Sturmian bounds for H₄³⁺ as a piece of the body-centred cubic lattice

Nuclei 1–4, each of charge 1, are fixed at (0,1,1), (1,0,0), (1,2,0) and (2,1,1), in units of 2.5/√3. An electron in ℝ³, at distances r₁, …, r₄ from them, has H = −½Δ − 1/r₁ − 1/r₂ − 1/r₃ − 1/r₄ in atomic units. We enclose its ground energy E.

Bounds are rounded outwards (lower ones down, upper ones up). Gaps come from the printed bounds.

The point group D₂d makes all 4 sites equivalent. The table gives the distances Rᵢⱼ, the potential of the other charges Zⱼ, and ⟨H⟩ (rounded up) in each nucleus's own 1s orbital. Distances, overlaps and matrices are shown rounded, but used unrounded.
site | to 1 | to 2 | to 3 | to 4 | Σ Zⱼ/Rᵢⱼ | 1s energy
1 | 0 | 2.5 | 2.5 | 2.89 | 1.15 | −1.62
Site 1 gives E ≤ −1.62, and merging all 4 units of charge gives E ≥ −8.

In the inner product of −½Δ + k²/2, k/rᵢ = Σₙ Pᵢₙ/n, where Pᵢₙ projects on the n² Sturmians of shell n about site i (hydrogen orbitals, all with exponent k). So H ≥ −k²/2 exactly when K = Σ ZᵢPᵢₙ/n is at most k (Birman–Schwinger). Past shell N, replacing 1/n by 1/(N+1) raises K and gives a lower bound on E, while replacing it by 0 gives an upper bound. As Σₙ Pᵢₙ = 1, either leaves a finite matrix.

For N = 1, K ≤ 2 + ½Σ ZᵢPᵢ₁, and that sum's nonzero eigenvalues are those of Mᵢⱼ = S(Rᵢⱼ)Zⱼ, with the overlap S(R) = (1+kR)e^(−kR). For a positive v, the top one lies between the least and greatest (Mv)ᵢ/vᵢ (Collatz–Wielandt). At k = 2.55, S(2.5) = 0.013 and S(2.89) = 0.0053. Each row sums to 1 + 2×0.013 + 0.0053, which unrounded is at most 1.031. So K ≤ 2 + 1.031/2 ≤ 2.55, and E ≥ −3.25125.
For the upper bound, K ≥ Σ ZᵢPᵢ₁. At k = 1.35, S(2.5) = 0.150 and S(2.89) = 0.099. Each row sums to 1 + 2×0.150 + 0.099, which unrounded is at least 1.398. So K reaches 1.398 ≥ 1.35, and E ≤ −0.91125.

More shells, with k tuned, give these bounds in interval arithmetic. Only functions invariant under D₂d are needed, as the ground state is positive.
N | functions | tail 4/(N+1) | lower | upper | gap/(−E) | time
1 | 1 | 2 | −3.17 | −0.94 | 116% | 10 ms
2 | 4 | 4/3 | −2.18 | −1.39 | 41% | 8 ms
3 | 10 | 1 | −1.99 | −1.77 | 11% | 9 ms
4 | 20 | 4/5 | −1.950 | −1.889 | 3.2% | 9 ms
6 | 56 | 4/7 | −1.931 | −1.908 | 1.2% | 10 ms
8 | 120 | 4/9 | −1.926 | −1.915 | 0.57% | 20 ms
12 | 364 | 4/13 | −1.9236 | −1.9202 | 0.18% | 0.1 s
16 | 816 | 4/17 | −1.9229 | −1.9212 | 0.088% | 0.6 s
20 | 1540 | 4/21 | −1.92256 | −1.92164 | 0.048% | 3.1 s
From N = 12 to 20 the gap falls like N^−2.6. The upper bound passes site 1's −1.62 by N = 3. An uncertified Ritz calculation in 208 Gaussians gives −1.92220.

A cut only misprices the weight beyond it. Here, uncertified, are the N = 20 trial state's weights ⟨Pᵢₙ⟩ in percent, the Gaussians' ⟨1/rᵢ⟩ = −∂E/∂Zᵢ, and the same derivative of the N = 2 lower bound.
site | n=1 | 2 | 3 | 4 | 5 | n>5 | ⟨1/rᵢ⟩ | at N=2
1 | 20.3 | 27.5 | 31.4 | 14.3 | 1.5 | 5.0 | 0.607 | 0.890
So ⟨−½Δ⟩ ≈ −1.922 + 4×0.607 ≈ 0.51.

Multiplying every length by t, at N = 16, with the nuclear repulsion U ≥ 2.292/t:
t | E | gap/(−E) | E + U at least
0.25 | [−4.60348, −4.60275] | 0.016% | 4.56
0.5 | [−3.10768, −3.10677] | 0.029% | 1.47
0.75 | [−2.3658, −2.3645] | 0.055% | 0.690
1 | [−1.9229, −1.9212] | 0.088% | 0.369
1.25 | [−1.6293, −1.6270] | 0.14% | 0.204
1.5 | [−1.4217, −1.4186] | 0.22% | 0.106
2 | [−1.1535, −1.1475] | 0.52% | −0.00750
E rises with t (Lieb–Simon), so each row's lower bound holds out to the next, starting from −8 at t = 0. That keeps E + U above hydrogen's −0.5 for all t ≤ 2.